Ising ring of four spins with a uniform cavity mode

With Pauli matrices X, Y, Z, and no cut-off on the quanta, whose energy is the unit,
H = h + a†a + gV(a + a†), g = 0.5,
h = 0.5(X₁ + X₂ + X₃ + X₄) − 0.25(Z₁Z₂ + Z₁Z₄ + Z₂Z₃ + Z₃Z₄),
V = Z₁ + Z₂ + Z₃ + Z₄.
Enclose the lowest energy E.

Bounds are rounded outwards (lower ones down, upper ones up). Gaps come from the printed numbers.

h has the lowest level −2.136. With |A|² = A†A, dropping |a + gV|² leaves h − 0.25V² ≥ −5.269, where
V² = 4 + 2(Z₁Z₂ + Z₁Z₃ + Z₁Z₄ + Z₂Z₃ + Z₂Z₄ + Z₃Z₄).
The bound ignores the commutators
C = [h, V] = −i(Y₁ + Y₂ + Y₃ + Y₄),
D = [V, C] = −2(X₁ + X₂ + X₃ + X₄),
C†C = 4 + 2(Y₁Y₂ + Y₁Y₃ + Y₁Y₄ + Y₂Y₃ + Y₂Y₄ + Y₃Y₄).

Eigenstates have ⟨[H, Va]⟩ = ⟨(C − V)a − gV²⟩ = 0. Adding cg times this and its adjoint turns the square into |a + g(1 − c)V − gcC|², and leaves h − g²[(1 + c²)V² − c(1 − c)D + c²C†C]. Its lowest level, a lower bound on E for any c, is at least −5.259 at c = 0.02, −5.256 at 0.03, −5.254 at 0.05, −5.266 at 0.1 and −5.306 at 0.15 (near the best of eleven values tried, 10 ms in all). For c = 0.05 the operator is
h − 0.250625V² + 0.011875D − 0.000625C†C = −1.005 + 0.47625(X₁ + X₂ + X₃ + X₄) − 0.00125(Y₁Y₂ + Y₁Y₃ + Y₁Y₄ + Y₂Y₃ + Y₂Y₄ + Y₃Y₄) − 0.75125(Z₁Z₂ + Z₁Z₄ + Z₂Z₃ + Z₃Z₄) − 0.50125(Z₁Z₃ + Z₂Z₄).

The adiabatic bound works with the coordinate q = (a + a†)/2 instead. The zero-point energy of an oscillator of frequency κ gives a†a ≥ (1 − κ²)q² − (1 − κ)/2, and what is left can be minimized at each q. The lowest level of h + qV is concave in q, so it lies above its chords, and its slope is at most 4 in size. At q = 0, ±0.4, …, ±2.4 it is at least −2.136, −3.143, −4.578, −6.09, −7.636, −9.199, −10.772. With κ = 0.05 the worst piece is −1.384 − 3.9075q + 0.9975q² − 0.475, at q ≈ 1.959, so E ≥ −5.686. A finer and wider grid gives −5.685 at κ = 0.05, and a coherent state at q = 2 gives E ≤ −5.198.

Ritz gives −3.102 with 1 quantum, −3.822 with 2, −4.648 with 4, −5.155 with 8 and −5.2075727 with 16. From below, E ≥ x if every 16×16 pivot Fₙ = h + n − x − (n + 1)g²VFₙ₊₁⁻¹V is positive, where a completed square shows Fₙ ≥ n/2 for large n. With that and Ritz at 34 quanta, E is in [−5.2075806, −5.2075805] (70 ms). Relative to the shift from h's level (≈ 3.07) the gaps are 2.0% (square), 1.5% (commutator) and 16% (adiabatic).

uncertified means | h | V² | D | C†C
lowest level at c = 0 | −1.49 | 15.10 | 2.28 | 2.98
at c = 0.05 | −1.47 | 15.20 | 2.14 | 3.08
Ritz state, with ⟨a†a⟩ ≈ 3.8 | −1.37 | 15.47 | 1.66 | 3.97

As g varies, with the lower bounds on the left:
g | square | commutator (c) | adiabatic (κ) | E | coherent state
0.125 | −2.254 | −2.243 (0.2) | −2.339 (0.7) | [−2.217, −2.216] | −2.135
0.25 | −2.697 | −2.670 (0.15) | −2.930 (0.3) | [−2.585, −2.584] | −2.505
0.375 | −3.675 | −3.653 (0.1) | −4.029 (0.1) | [−3.577, −3.576] | −3.557
0.5 | −5.269 | −5.254 (0.05) | −5.685 (0.05) | [−5.208, −5.207] | −5.198
0.75 | −10.132 | −10.125 (0.02) | −10.598 (0.05) | [−10.103, −10.102] | −10.099
1 | −17.078 | −17.074 (0.01) | −17.559 (0) | [−17.060, −17.059] | −17.058